Twelve spin-polarized electrons on Haldane's sphere at 2l = 26 with V₁ repulsion

N = 12 spin-polarized electrons share the 27 orbitals of one Landau level on a sphere, a finite shell with l = 13. That is the value 2l = (5/2) N − 4 of Jain's ν = 2/5 state. With n_m the number of pairs of angular momentum 2l − m (m odd), and Haldane's pseudopotentials V_m as coefficients,
H = n₁.
Bound the ground-state energy E.

Bounds are rounded outwards (lower ones down, upper ones up). Gaps come from the printed numbers.

The 13 numbers n_m ≥ 0 sum to 66. Spread evenly over the pair states they give 9.59, the mean energy of all 1.7×10⁷ states. The occupations 100001111100000001111100001 of the L_z orbitals give E ≤ 5.22. An unrestricted determinant (0.1 s) gives E ≤ 4.47. The best vector in 332,578 occupation states (20 s) gives E ≤ 2.60. Gaps to the best upper bound are given as shares of the 6.99 gained below that mean.

Minimizing ⟨H⟩ over mean n_m, under conditions that every state obeys, bounds E from below. The rank-k density multipole has the square G_k = 12 + 2 Σ R_k(m) n_m ≥ 0, where the 6j symbol in R_k(m) = 27(−1)^m{13 13 26−m; 13 13 k} makes it a polynomial in x = (26 − m)(27 − m)/364 − 1: R₁ = x, R₂ = (1092 x² + 3 x − 364)/725.
The G_k with k ≤ 20 leave the bound at the trivial 0. So does the full linear program, which leaves a gap of 37%.

For cubic O, O†O + OO† has no three-body part, so it constrains the n_m too. Its positivity for O = a†a†a† (T1: 35 blocks up to 5×5, 40 ms) gives 0.37 (gap 32%). Adding O = a†a†a (T2: 39 blocks up to 13×13, 0.2 s) gives 1.99 (gap 8.7%). In all, 1.99 ≤ E ≤ 2.60, with the lower bound from the run with T2, whose own certificate isn't printed.

The mean n_m for m ≤ 19 at each optimum, and the structure factor from all the unrounded n_m (uncertified):
m | x | spread evenly | linear program | + T1, T2 | best trial
1 | 0.79 | 9.59 | 0 | 2.00 | 2.59
3 | 0.52 | 8.84 | 23.27 | 16.57 | 15.29
5 | 0.27 | 8.09 | 0.53 | 8.10 | 7.97
7 | 0.04 | 7.33 | 1.02 | 3.97 | 5.20
9 | −0.16 | 6.58 | 16.32 | 6.00 | 6.76
11 | −0.34 | 5.83 | 9.13 | 8.49 | 7.40
13 | −0.50 | 5.08 | 3.06 | 6.74 | 6.04
15 | −0.64 | 4.32 | 0 | 4.62 | 4.37
17 | −0.75 | 3.57 | 2.56 | 2.54 | 3.29
19 | −0.85 | 2.82 | 5.38 | 2.01 | 2.76
G_k/12 for k = 1, …, 12, linear program: 0, 0, 0, 0.63, 0, 1.69, 3.47, 1.22, 0, 0, 0, 0.
+ T1, T2: 0.00, 0.07, 0.17, 0.34, 0.69, 2.12, 1.45, 0.92, 0.64, 0.46, 0.29, 0.20.
Best trial: 0.00, 0.07, 0.23, 0.39, 0.88, 1.67, 1.47, 0.91, 0.65, 0.46, 0.34, 0.29.

Adding ⟨H⟩ ≤ 2.6 and extremizing each quantity proves that every ground state has 13.93 ≤ ⟨n₃⟩ ≤ 17.04, 11.25 ≤ ⟨G₆⟩ ≤ 30.77 and G₁ ≤ 2.05. As L(L + 1) = 182 G₁, its angular momentum is L ≤ 18, out of a possible 90.